Ising model on the oblique lattice: how to share the energy among clusters

The infinite oblique lattice consists of the integer points (x, y), with metric R² = 3x² + 2xy + 4y². Each site has a spin σ = ±1, and H = Σ J σᵢσⱼ − Σ h σᵢ, counting each pair once, with couplings labelled by symmetry class.

class | R² | example | pairs per site
1 | 3 | (0,0) to (1,0) | 1
2 | 4 | (0,0) to (0,1) | 1
3 | 5 | (1,0) to (0,1) | 1
5′ | 12 | (0,0) to (2,0), a site at its midpoint | 1

Bound the ground-state energy per site, E₀, for (J₁, J₂, J₃, J₅′, h) = (3, 1, 1, −1, 7), (4, −1, 3, 4, 9) and (5, 1, 4, 1, 14).

With spatial averages M = ⟨σ⟩ and C = ⟨σᵢσⱼ⟩, the energy per site is E = J₁C₁ + J₂C₂ + J₃C₃ + J₅′C₅′ − hM. If a cluster's energy ε averages to E over its symmetry images, then E₀ ≥ min ε. Equal shares divide each coefficient by the number of such terms in the cluster. Optimized shares, from a linear program, move weight between terms that are congruent under the lattice's symmetries. Consistent marginals also allow differences of congruent products that are not in H, which average to zero too. Every bound is checked exactly on all states. The clusters need not be nested, and a site's letter also stands for its value.

sites | cluster | terms in M, C₁, C₂, C₃, C₅′ | states up to symmetry
5 | a (0,−1), b (−1,0), c (0,0), d (1,0), e (0,1) | 5, 2, 2, 2, 1 | 20
6 | a (0,0), b (1,0), c (2,0), d (−1,1), e (0,1), f (1,1) | 6, 4, 2, 3, 2 | 36
9 | a (0,0), b (1,0), c (2,0), d (0,1), e (1,1), f (2,1), g (0,2), k (1,2), l (2,2) | 9, 6, 6, 4, 3 | 272
10 | a (0,0), b (1,0), c (2,0), d (−1,1), e (0,1), f (1,1), g (2,1), k (−1,2), l (0,2), m (1,2) | 10, 7, 6, 6, 4 | 528

The 6-site cluster can be checked by hand. The table below lists its states up to symmetry, with their sums of the terms in M, C₁, C₂, C₃, C₅′, and their energies.
For (3, 1, 1, −1, 7), equal shares for (M, C₁, C₂, C₃, C₅′) are (−7/6, 3/4, 1/2, 1/3, −1/2), which gives ε₁ ≥ −19/3. Adding (11/24)(a + f) − (11/24)(b + e) − (1/48)(ad + cf) + (1/24)be, which averages to 0, gives ε₁′ ≥ −9/2.
For (4, −1, 3, 4, 9), equal shares are (−3/2, 1, −1/2, 1, 2), which gives ε₂ ≥ −9. Adding (1/6)(a + f) − (1/6)(c + d) + (1/12)(ab + ef) − (1/12)(bc + de) − (1/12)(ad + cf) + (1/6)be, which averages to 0, gives ε₂′ ≥ −23/3.
For (5, 1, 4, 1, 14), equal shares are (−7/3, 5/4, 1/2, 4/3, 1/2), which gives ε₃ ≥ −17/2. Adding (1/12)(a + f) − (1/12)(b + e), which averages to 0, gives ε₃′ ≥ −25/3.

abcdef | sums of its terms | 12ε₁ | 24ε₁′ | 2ε₂ | 3ε₂′ | 12ε₃ | 6ε₃′
++++++ | 6, 4, 2, 3, 2 | −36 | −72 | 2 | 3 | −36 | −18
+++++− | 4, 2, 0, 1, 0 | −34 | −89 | −6 | −10 | −66 | −34
++++−+ | 4, 0, 0, 1, 2 | −64 | −108 | −2 | −4 | −84 | −41
++++−− | 2, 2, −2, −1, 0 | −26 | −53 | −2 | −4 | −54 | −27
+++−++ | 4, 2, 2, 1, 0 | −22 | −43 | −8 | −10 | −54 | −27
+++−+− | 2, 0, 0, −1, 2 | −44 | −108 | 0 | 1 | −60 | −31
+++−−+ | 2, 2, 0, −1, 0 | −14 | −7 | −4 | −6 | −42 | −20
+++−−− | 0, 4, −2, −3, 2 | 0 | 0 | 12 | 18 | 12 | 6
++−++− | 2, 0, 0, 3, −2 | −4 | −30 | −8 | −12 | −20 | −11
++−+−+ | 2, −2, 0, −1, 0 | −50 | −79 | −12 | −17 | −102 | −50
++−+−− | 0, 0, −2, 1, −2 | 4 | 6 | −4 | −6 | −8 | −4
++−−++ | 2, 0, 2, −1, −2 | −8 | −14 | −18 | −23 | −72 | −36
++−−+− | 0, −2, 0, 1, 0 | −14 | −49 | −2 | −1 | −14 | −8
++−−−+ | 0, 0, 0, −3, −2 | 0 | 22 | −14 | −19 | −60 | −29
++−−−− | −2, 2, −2, −1, 0 | 30 | 59 | 10 | 16 | 58 | 29
+−+++− | 2, −2, 2, −1, 0 | −38 | −77 | −14 | −23 | −90 | −45
+−++−+ | 2, −4, −2, 3, 2 | −76 | −108 | 2 | 3 | −68 | −32
+−++−− | 0, −2, 0, 1, 0 | −14 | −5 | −2 | −3 | −14 | −6
+−+−+− | 0, −4, 2, −3, 2 | −48 | −96 | −8 | −12 | −84 | −42
+−+−−+ | 0, −2, −2, 1, 0 | −26 | −7 | 0 | 1 | −26 | −11
+−+−−− | −2, 0, 0, −1, 2 | 12 | 48 | 12 | 19 | 52 | 27
+−−++− | 0, 0, 2, 1, −2 | 28 | 54 | −8 | −14 | 16 | 8
+−−+−− | −2, 0, 0, 3, −2 | 52 | 126 | 4 | 6 | 92 | 47
+−−−+− | −2, −2, 2, −1, 0 | 18 | 35 | −2 | −3 | 22 | 11
+−−−−+ | −2, 0, −2, −1, −2 | 24 | 94 | −2 | −1 | 16 | 10
+−−−−− | −4, 2, 0, 1, 0 | 78 | 179 | 18 | 28 | 158 | 80
−++++− | 2, 0, −2, −1, −2 | −32 | −106 | −14 | −23 | −96 | −50
−+++−− | 0, 0, 0, −3, −2 | 0 | −22 | −14 | −23 | −60 | −31
−++−+− | 0, −2, −2, 1, 0 | −26 | −95 | 0 | −1 | −26 | −15
−++−−− | −2, 2, 0, −1, 0 | 42 | 61 | 8 | 10 | 70 | 34
−+−+−− | −2, −2, 0, −1, 0 | 6 | −11 | 0 | −1 | 10 | 4
−+−−+− | −2, −4, −2, 3, 2 | −20 | −84 | 14 | 21 | 44 | 20
−+−−−− | −4, 0, 0, 1, 2 | 48 | 72 | 22 | 32 | 140 | 69
−−++−− | −2, 0, 2, −1, −2 | 48 | 98 | −6 | −9 | 40 | 20
−−+−−− | −4, 2, 2, 1, 0 | 90 | 181 | 16 | 24 | 170 | 85
−−−−−− | −6, 4, 2, 3, 2 | 132 | 264 | 38 | 57 | 300 | 150

For (3, 1, 1, −1, 7), take σ = −1 only where 2x + y ≡ 0 mod 4 (4-site cell). Its moments (M, C₁, C₂, C₃, C₅′) are (1/2, 0, 0, 0, 1), so E₀ ≤ −9/2. The table gives a lowest state of each cluster under equal shares, and its lower bounds. Gaps, in brackets, are relative to the ordering energy (a uniformly random configuration’s energy minus this one’s), 9/2. Consistent marginals gain nothing over optimized shares on these clusters.

sites | lowest state | equal | optimized
5 | ++−++ | −41/5 (82%) | −5 (11%)
6 | +−++−+ | −19/3 (41%) | −9/2
9 | +−++−++−+ | −19/3 (41%) | −9/2
10 | +−++−+−+−+ | −27/5 (20%) | −9/2

So E₀ = −9/2. On 5 sites equal shares pick ++−++, which, averaged over the cluster's symmetries, gives ⟨c⟩ = −1 but ⟨a⟩ = 1, although these are congruent.

For (4, −1, 3, 4, 9), take σ = −1 only where x ≡ 0 mod 3 (3-site cell). Its moments are (1/3, −1/3, 1, −1/3, −1/3), so E₀ ≤ −23/3. Gaps, in brackets, are relative to the ordering energy, 23/3. Consistent marginals gain nothing over optimized shares on these clusters.

sites | lowest state | equal | optimized
5 | +++−+ | −52/5 (36%) | −23/3
6 | ++−−++ | −9 (17%) | −23/3
9 | ++−++−−++ | −53/6 (15%) | −23/3
10 | −+++−−+++− | −1019/105 (27%) | −23/3

So E₀ = −23/3. On 5 sites equal shares pick +++−+, which gives ⟨b⟩ = 0 but ⟨a⟩ = 1.

For (5, 1, 4, 1, 14), take σ = −1 only where x − y ≡ 0 mod 3 (3-site cell). Its moments are (1/3, −1/3, −1/3, −1/3, −1/3), so E₀ ≤ −25/3. Gaps, in brackets, are relative to the ordering energy, 25/3. Consistent marginals gain nothing over optimized shares on these clusters.

sites | lowest state | equal | optimized
5 | +−+−+ | −49/5 (18%) | −25/3
6 | ++−+−+ | −17/2 (2.0%) | −25/3
9 | +−++−++−+ | −35/3 (40%) | −25/3
10 | ++−+−+++−+ | −306/35 (4.9%) | −25/3

So E₀ = −25/3.

The linear programs for the two largest clusters took 0.1 s on 9 sites and 0.3 s on 10 sites.